Ground state of 27 particles with the Coulomb repulsion 1/r on a ring torus

27 identical classical particles lie on the torus (ρ − 1.5)² + z² = 1 (ρ is the distance from the z axis). Each of the 351 pairs adds v = 1/r, with r the straight-line distance. Enclose the lowest energy E₀ over all configurations.

Bounds are rounded outwards (lower ones down, upper ones up). Gaps come from the printed bounds.

The tangent in r² at r = 3.6 gives v ≥ 0.41666 − 0.010717r² (rounded outwards). All points lie in a ball of squared radius 6.25, so Σ_pairs r² ≤ 4556.25, and E₀ ≥ 97.4. A regular 27-gon at ρ = 2.5 has the distances 0.58, 1.153, 1.71, 2.244, 2.748, 3.214, 3.637, 4.011, 4.33, 4.591, 4.79, 4.924, 4.992. Unrounded, they give v = 1.72, 0.867, 0.585, 0.446, 0.364, 0.311, 0.275, 0.249, 0.231, 0.218, 0.209, 0.203, 0.200, so E₀ ≤ 158.8.

The best of 600 numerical descents (point group C2), with its particles grouped by place on the meridian, and with distances and energies from the unrounded positions:
particles | ρ | z | azimuths φ (°) | nearest r | Σv within
7 | 1.88 to 1.98 | 0.88 to 0.93 | 27 80 133 188 240 287 330 | 1.18 to 1.31 | 8.4569
13 | 2.44 to 2.5 | −0.34 to 0.34 | 0 27 54 80 106 134 160 186 213 240 268 300 332 | 1.18 to 1.28 | 28.3873
7 | 1.88 to 1.98 | −0.93 to −0.88 | 0 52 107 160 213 269 312 | 1.18 to 1.31 | 8.4569
Pairs between rows add 36.5324 (1 with 2), 16.8855 (1 with 3), 36.5324 (2 with 3). The total, verified and rounded up, gives E₀ ≤ 135.252.

Let K(x, x′) = Σ_m K_m(s, s′) cos m(φ − φ′), s being the place on the meridian. If each K_m is a positive semidefinite form in a few functions of s, then Σ_ij K, with i = j included, is a sum of squares. Subtracting it and sharing the one-body terms among the pairs gives E₀ ≥ 351 min [v − 2K(x, x′) + W(x) + W(x′)] with W = −K(x, x)/26. With functions adapted to the trial configuration above, a semidefinite program picks K at sampled positions, and the minimum is then bounded rigorously on small cells that cover all positions. Its dual, the relaxed optimum, is a pair distribution that no configuration need have. The table gives its (uncertified) particle count and mean z in zones cut midway between the rows above. Gaps are relative to 27a|v′(a)| = 21.3, with a = 1.27 the median nearest distance.
functions for m = 0, 1, … | relaxed optimum | lower bound | gap | seconds
4 3 2 1 | 0.1 at 0.83, 26.83 at ≈0, 0.07 at −0.84 | 123.2 | 57% | 5.2
6 4 3 2 2 1 | 5.9 at 0.81, 15.18 at ≈0, 5.92 at −0.81 | 131.73 | 17% | 5.6
8 7 5 4 4 3 2 1 1 | 7.5 at 0.83, 11.41 at 0.03, 8.09 at −0.82 | 134.699 | 2.6% | 6.3
12 9 9 7 6 5 5 4 3 3 2 1 1 | 7.73 at 0.89, 11.53 at ≈0, 7.74 at −0.89 | 135.126 | 0.59% | 16
13 12 11 10 9 7 7 6 5 4 4 3 2 1 1 | 7.38 at 0.9, 12.23 at ≈0, 7.39 at −0.9 | 135.154 | 0.46% | 17

Of the best kernel's gap of 0.098 (with shares from unrounded values), 28% is the trial's Σ_ij K, led by m = 6 (5%), m = 5 (5%) and m = 2 (3%). Passing from sampled positions to whole cells loses 40%, and the rest is pairs above the minimum.

In all, 135.154 ≤ E₀ ≤ 135.252, a gap of 0.46% against the tangent's 178%.